The saturation field of the spin-½ Heisenberg polyacene strip

Each cell n ∈ ℤ has spins aₙ, bₙ, cₙ and dₙ of length ½ (ħ = 1), and

H = H₀ − h Sᶻ_total, with H₀ = Σₙ [aₙ·cₙ + bₙ·dₙ + cₙ·aₙ₊₁ + dₙ·bₙ₊₁ + aₙ·bₙ].

Bracket h_sat, the least h at which the polarized state is a ground state.

Upper bounds are rounded up.

The polarized state has ⟨H₀⟩ = 1.25 per cell. A magnon (one spin lowered by a step) of momentum k costs an eigenvalue of h + T, where the Hermitian matrix T has

T_aa = −1.5, T_bb = −1.5, T_cc = −1, T_dd = −1, T_ab = 0.5, T_ac = 0.5 (1 + e^(−ik)), T_ad = 0, T_bc = 0, T_bd = 0.5 (1 + e^(−ik)), T_cd = 0.

With u = cos k, det(h + T) = (h² − 2h − 0.5u + 0.5)(h² − 3h − 0.5u + 1.5). This is h(h − 2)(h² − 3h + 1) at k = 0 and (h − 2)(h − 1)³ at k = π. Over all k, the largest root in h occurs at k = 0. Below it a magnon lowers the energy, so h_sat ≥ h₁ = (3 + √5)/2 ≈ 2.61803.

For each spin let ν = ½ − Sᶻ and β = S⁺. Then, summing the quadratic form over sites, H = const + β†(h + T)β + V, with

V = Σₙ [ν(aₙ)ν(cₙ) + ν(bₙ)ν(dₙ) + ν(cₙ)ν(aₙ₊₁) + ν(dₙ)ν(bₙ₊₁) + ν(aₙ)ν(bₙ)].

Every part is nonnegative at h₁, so h_sat = h₁ exactly.

For comparison, H is the sum of the translates of

K = a₁·c₁ + b₁·d₁ + c₁·a₂ + d₁·b₂ + (1/2) (a₁·b₁ + a₂·b₂) − h[(1/2) (aᶻ₁ + aᶻ₂ + bᶻ₁ + bᶻ₂) + cᶻ₁ + dᶻ₁],

whose polarized state lies below all its states with 1, 2, 3 and 4 magnons beyond h ≈ 2.618034, 2.382, 1.922 and 1.381 respectively (no larger number needs more than the highest of these), so h_sat ≤ 2.61804.

With coupling g on aₙ·bₙ, the cluster d₁…c₃ confirms each h₁ as h_sat to 0.00001:

g | h₁ | reached at
−1 | 2 | k = 0
0.25 | (9 + √65)/8 ≈ 2.1328 | k = 0
0.5 | (5 + √17)/4 ≈ 2.2808 | k = 0
1.5 | 3 | k = 0
2 | 2 + √2 ≈ 3.4142 | k = 0
3 | (5 + √13)/2 ≈ 4.3028 | k = 0